Grand potential of free fermions on a two-dimensional net with coordination 4, 5, 6 and 7 at T = 1

The infinite net has sites A, B, C and D in each cell (r₁,r₂). The bonds are A–A(0,1), A–B, A–C, A–C(0,−1), A–D, A–D(0,−1), B–B(0,1), B–C(−1,0), B–D, B–D(0,−1), C–C(0,1) and their translates, where a bare letter means cell 0. Spinless fermions hop with the one-particle matrix h, whose elements are −1 on every bond, with site energies −1 on A, B, D and 1 on C measured from the chemical potential. With Boltzmann's constant 1, bound W = −1/4 − T ln 2 − Ω, where Ω is the grand potential per site.

Bounds are rounded outwards (lower ones down, upper ones up), and the gaps between them come from the printed numbers.

Over h's eigenvalues ε, Ω = ⟨ε⟩/2 − T⟨ln 2cosh(ε/2T)⟩. So W is the mean of g(x) = ln cosh((1/2)√x) over the spectrum of x = h². As a sum of T ln(1 + x/ν²) over Matsubara frequencies ν, g has derivatives of alternating sign. The absolute entries of h map the site weights (5, 4, 4, 3) to (33, 27, 26, 21), at most 7 times as much, so x ≤ 49.

Summing the squares in a row of hᵏ gives the diagonal of h²ᵏ.
At A, h²: 8×1² = 8; h⁴: 8² + 5×4² + 2×3² + 4×2² + 7×1² = 185; h⁶: 32² + 27² + 2×25² + 2×23² + 2×16² + 2×15² + 2×9² + 2×8² + 4×5² + 4×4² + 5×3² + 2² + 10×1² = 5536.
At B, h²: 7×1² = 7; h⁴: 7² + 3×4² + 4×3² + 2×2² + 8×1² = 149; h⁶: 27² + 25² + 4×21² + 2×16² + 13² + 2×8² + 2×7² + 4×5² + 4×4² + 4×3² + 3×2² + 10×1² = 4247.
At C, h²: 6×1² = 6; h⁴: 6² + 7×2² + 11×1² = 75; h⁶: 2×15² + 2×14² + 13² + 8² + 2×7² + 2×6² + 2×5² + 7×4² + 5×3² + 6×2² + 6×1² = 1482.
At D, h²: 5×1² = 5; h⁴: 5² + 4×4² + 3×2² + 8×1² = 109; h⁶: 2×23² + 3×21² + 2×12² + 2×9² + 3×8² + 2×6² + 2×4² + 8×2² + 8×1² = 3167.

For k = 0, 1, …, the moments mₖ = ⟨xᵏ⟩ begin 1, 13/2, 259/2, 3608, 228535/2, 7661933/2, 132415250, 9333456495/2. The means of (49 − x)xᵏ begin 85/2, 189, 5475/2, 125049/2, 1768141, 110604217/2.

A Gauss, Radau or Lobatto rule replaces the spectrum by a few weighted nodes with the same moments up to order K, fixing none, one or both ends of x's range as nodes. The others are the roots of a polynomial that is orthogonal under the weight which vanishes at those ends. The rule integrates a Hermite interpolant of g, whose remainder has one sign, so rules with a node at 0 give lower bounds and the others upper bounds.
K = 1: Lobatto gives (85/98) g(0) + (13/98) g(49), so W ≥ 0.372.
   Gauss gives g(13/2), so W ≤ 0.657.
K = 2: Radau gives (349/518) g(0) + (169/518) g(259/13), so W ≥ 0.505.
   Radau gives 0.9539 g(378/85) + (349/7574) g(49) ≈ 0.4539 + 0.1294, so W ≤ 0.584.
K = 3: Lobatto gives 0.6010 g(0) + 0.3781 g(1825/126) + 0.02090 g(49) ≈ 0 + 0.4657 + 0.0587, so W ≥ 0.524.
   Gauss, from the roots of 349x² − 11065x + 26727, gives 0.8538 g(2.634) + 0.14623 g(29.071) ≈ 0.255 + 0.294, so W ≤ 0.549.
K = 4: Radau, from the roots of 8909x² − 367337x + 2373303, gives 0.4801 g(0) + 0.42746 g(8.0213) + 0.092475 g(33.211) ≈ 0 + 0.33349 + 0.20265, so W ≥ 0.5361.
   Radau, from the roots of 107497x² − 2853205x + 5764299, gives 0.816120 g(2.20317) + 0.1746966 g(24.33902) + 0.00918387 g(49) ≈ 0.206724 + 0.311092 + 0.025786, so W ≤ 0.5437.
K = 5: Lobatto, from the roots of x² − 37.70747x + 215.3423, gives 0.4514 g(0) + 0.43922 g(7.0165) + 0.10609 g(30.691) + 0.003308 g(49) ≈ 0 + 0.30729 + 0.22075 + 0.00929, so W ≥ 0.5373.
   Gauss, from the roots of 3417984x³ − 169068437x² + 1802631953x − 2154831375, gives 0.70010 g(1.3654) + 0.22718 g(13.249) + 0.072717 g(34.850) ≈ 0.1133 + 0.2619 + 0.1644, so W ≤ 0.5396.

Gaps are relative to the last row's midpoint, W ≈ 0.539, and some odd K are skipped.
K | W ≥ | W ≤ | gap/W
6 | 0.53830 | 0.53909 | 0.15%
7 | 0.53847 | 0.53875 | 0.052%
8 | 0.538600 | 0.538693 | 0.017%
10 | 0.538628 | 0.538641 | 0.0024%
12 | 0.5386324 | 0.5386339 | 0.00028%
13 | 0.53863267 | 0.53863317 | 9.3×10⁻⁵%
These rules and 20 exact moments took 0.2 s. The high-temperature series begins 13/16 − 259/384 + 451/360 − 777019/258048 ≈ −1.620, with growing terms from the second on. Over a range of T, K = 8 gives:
T | W ≥ | W ≤
4 | 0.193652 | 0.193653
2 | 0.346892 | 0.346893
1 | 0.538600 | 0.538693
1/2 | 0.7098 | 0.7140
1/4 | 0.820 | 0.845

Now reverse the hopping's sign on the A–D(0,−1) bonds.
At A, h²: 8×1² = 8; h⁴: 8² + 3² + 8×2² + 8×1² = 113; h⁶: 20² + 3×17² + 3×13² + 10² + 2×5² + 6×4² + 7×3² + 2×2² + 13×1² = 2104.
At B, h²: 7×1² = 7; h⁴: 7² + 4² + 3×3² + 4×2² + 9×1² = 117; h⁶: 21² + 2×19² + 17² + 15² + 2×13² + 10² + 6² + 4×5² + 4×4² + 5×3² + 4×2² + 11×1² = 2387.
At C, h²: 6×1² = 6; h⁴: 6² + 6×2² + 11×1² = 71; h⁶: 2×14² + 3×13² + 5² + 4×4² + 7×3² + 11×2² + 7×1² = 1102.
At D, h²: 5×1² = 5; h⁴: 5² + 4² + 2×2² + 8×1² = 57; h⁶: 15² + 3×13² + 6² + 5² + 3×4² + 3² + 9×2² + 9×1² = 895.
The moments become 1, 13/2, 179/2, 1622, 68855/2, 1601793/2, …, first differing at m₂. With the same K for both models, it takes K = 3 to prove that this lowers Ω, by W ≥ 0.569 against the old bound, W ≤ 0.549.